Bottom of the lowest band, from local energies, in a tetragonal lattice with space group P4/n

A particle in the infinite continuum has H = −∇² + V, where

V = −5 C₁ − 2.5 C₂
C₁ = sin x sin y cos z
C₂ = sin(2x + y) sin z + sin(x − 2y) sin z

The coordinates are the phases bᵢ·r of the cell's reciprocal basis, so ∇² = ∂x² + ∂y² + 1.5∂z², with energies in units of ħ²b₁²/2m. Reciprocal vectors G = (h, j, l) have integer entries, and |G|² = h² + j² + 1.5l². Bound the least energy E₀, which is measured from V's mean.

Bounds and percentage ranges are rounded outwards (lower limits down, upper ones up). Percentages come from the printed numbers.

Term by term V ≥ −(5×1 + 2.5×2) = −10, and subdividing the cell proves V ≥ v = −7.08. To improve on E₀ ≥ −7.08, write H = (∇ + ∇S)†·(∇ + ∇S) + ε, with S real and periodic. Here ε = V + ∇²S − |∇S|² is the local energy of exp(−S). The first term is nonnegative and annihilates exp(−S), so min ε ≤ E₀ ≤ max ε (Barta).

Build S from C₁ and C₂. Each symmetrized wave C below has −∇²C = tC, so its coefficient in ∇Cᵢ·∇Cⱼ is that in CᵢCⱼ times (tᵢ + tⱼ − t)/2.

wave | t | size at most
C₁ | 3.5 | 1
C₂ | 6.5 | 2
C₃ = cos 2x + cos 2y | 4 | 2
C₄ = cos 2z | 6 | 1
C₅ = sin x sin 2z + sin y sin 2z | 7 | 2
C₆ = cos 2x cos 2y | 8 | 1
C₇ = cos(3x − y) − cos(x + 3y) | 10 | 2
C₈ = cos 2x cos 2z + cos 2y cos 2z | 10 | 2
C₉ = sin(2x − y) sin 2z − sin(x + 2y) sin 2z | 11 | 2
C₁₀ = cos 2x cos 2y cos 2z | 14 | 1
C₁₁ = sin 3x sin 2z + sin 3y sin 2z | 15 | 2
C₁₂ = cos(3x − y) cos 2z − cos(x + 3y) cos 2z | 16 | 2
C₁₃ = sin(3x + 2y) sin 2z − sin(2x − 3y) sin 2z | 19 | 2
C₁₄ = cos(4x + 2y) + cos(2x − 4y) | 20 | 2
C₁₅ = cos(4x + 2y) cos 2z + cos(2x − 4y) cos 2z | 26 | 2

C₁² = 1/8 − (1/8) C₃ + (1/8) C₄ + (1/8) C₆ − (1/8) C₈ + (1/8) C₁₀, so |∇C₁|² = 7/16 − (3/16) C₃ + (1/16) C₄ − (1/16) C₆ + (3/16) C₈ − (7/16) C₁₀
C₁C₂ = −(1/8) C₅ − (1/8) C₉ + (1/8) C₁₁ − (1/8) C₁₃, so ∇C₁·∇C₂ = −(3/16) C₅ + (1/16) C₉ − (5/16) C₁₁ + (9/16) C₁₃
C₂² = 1/2 − (1/2) C₄ − (1/2) C₇ + (1/2) C₁₂ − (1/4) C₁₄ + (1/4) C₁₅, so |∇C₂|² = 13/4 − (7/4) C₄ − (3/4) C₇ − (3/4) C₁₂ + (7/8) C₁₄ − (13/8) C₁₅

For S = s₁C₁ + s₂C₂, ε has mean −0.4375 s₁² − 3.25 s₂², and its terms include C₁ times −5 − 3.5 s₁ and C₂ times −2.5 − 6.5 s₂.

The coefficients −10/7 and −5/13 would make ∇²S cancel V. Tuned for a term-by-term estimate, S = −0.55 C₁ − 0.38 C₂ gives
ε = −0.60164375 − 3.075 C₁ − 0.03 C₂ + 0.05671875 C₃ + 0.23379375 C₄ + 0.078375 C₅ + 0.01890625 C₆ + 0.1083 C₇ − 0.05671875 C₈ − 0.026125 C₉ + 0.13234375 C₁₀ + 0.130625 C₁₁ + 0.1083 C₁₂ − 0.235125 C₁₃ − 0.12635 C₁₄ + 0.23465 C₁₅.
The waves add up to at most 5.843 in size, so E₀ ≥ −6.45.

Tuned for the true minimum, S = −0.94 C₁ − 0.3 C₂ gives
ε = −0.679075 − 1.71 C₁ − 0.55 C₂ + 0.165675 C₃ + 0.102275 C₄ + 0.10575 C₅ + 0.055225 C₆ + 0.0675 C₇ − 0.165675 C₈ − 0.03525 C₉ + 0.386575 C₁₀ + 0.17625 C₁₁ + 0.0675 C₁₂ − 0.31725 C₁₃ − 0.07875 C₁₄ + 0.14625 C₁₅.
At (π/2, π/2, 3π/2), ε ≈ −2.43, and subdivision proves −2.52 ≤ ε ≤ 2.1 everywhere.

Since min ε is concave in S, it can be maximized numerically, and then proved by subdivision. The listed waves join S in order of their terms' sizes in the last ε above. The shortfall is measured from the upper end of −1.341 ≤ E₀ ≤ −1.340, which Ritz's method and a Schur complement give in 484 fully symmetric functions (the ground state is positive, so it has that symmetry).

waves in S | rounded coefficients of C₁, C₂ | E₀ ≥ | relative shortfall | time
C₁ and C₂ | −0.95, −0.30 | −2.52 | 88% | 90 ms
+ C₁₀, C₁₃ | −1.00, −0.36 | −2.23 | 66% | 0.3 s
+ C₃, C₈, C₁₁ | −1.1, −0.34 | −2.13 | 59% | 0.7 s
+ C₄, C₅, C₆, C₇, C₉, C₁₂, C₁₄, C₁₅ | −1.2, −0.35 | −1.79 | 34% | 0.9 s
+ 15 more from the previous row's ε | −1.3, −0.35 | −1.57 | 17% | 1.3 s

The dual of the first row minimizes the energy over densities subject only to the uncertainty relation ⟨−∇²⟩ ≥ (49/16) ⟨C₁⟩²/⟨7/16 − (3/16) C₃ + (1/16) C₄ − (1/16) C₆ + (3/16) C₈ − (7/16) C₁₀⟩ and those for other mixtures of C₁ and C₂. These means are uncertified:

mean of | relaxed density | ground state
C₁ | 0.45 | 0.37
C₂ | 0.66 | 0.34
−∇² | 1.4 | 1.3

Second-order perturbation theory gives −5²×(1/8)/3.5 − 2.5²×(1/2)/6.5 ≈ −1.3736, which is provably too low, by 2.4% to 2.6% of |E₀|.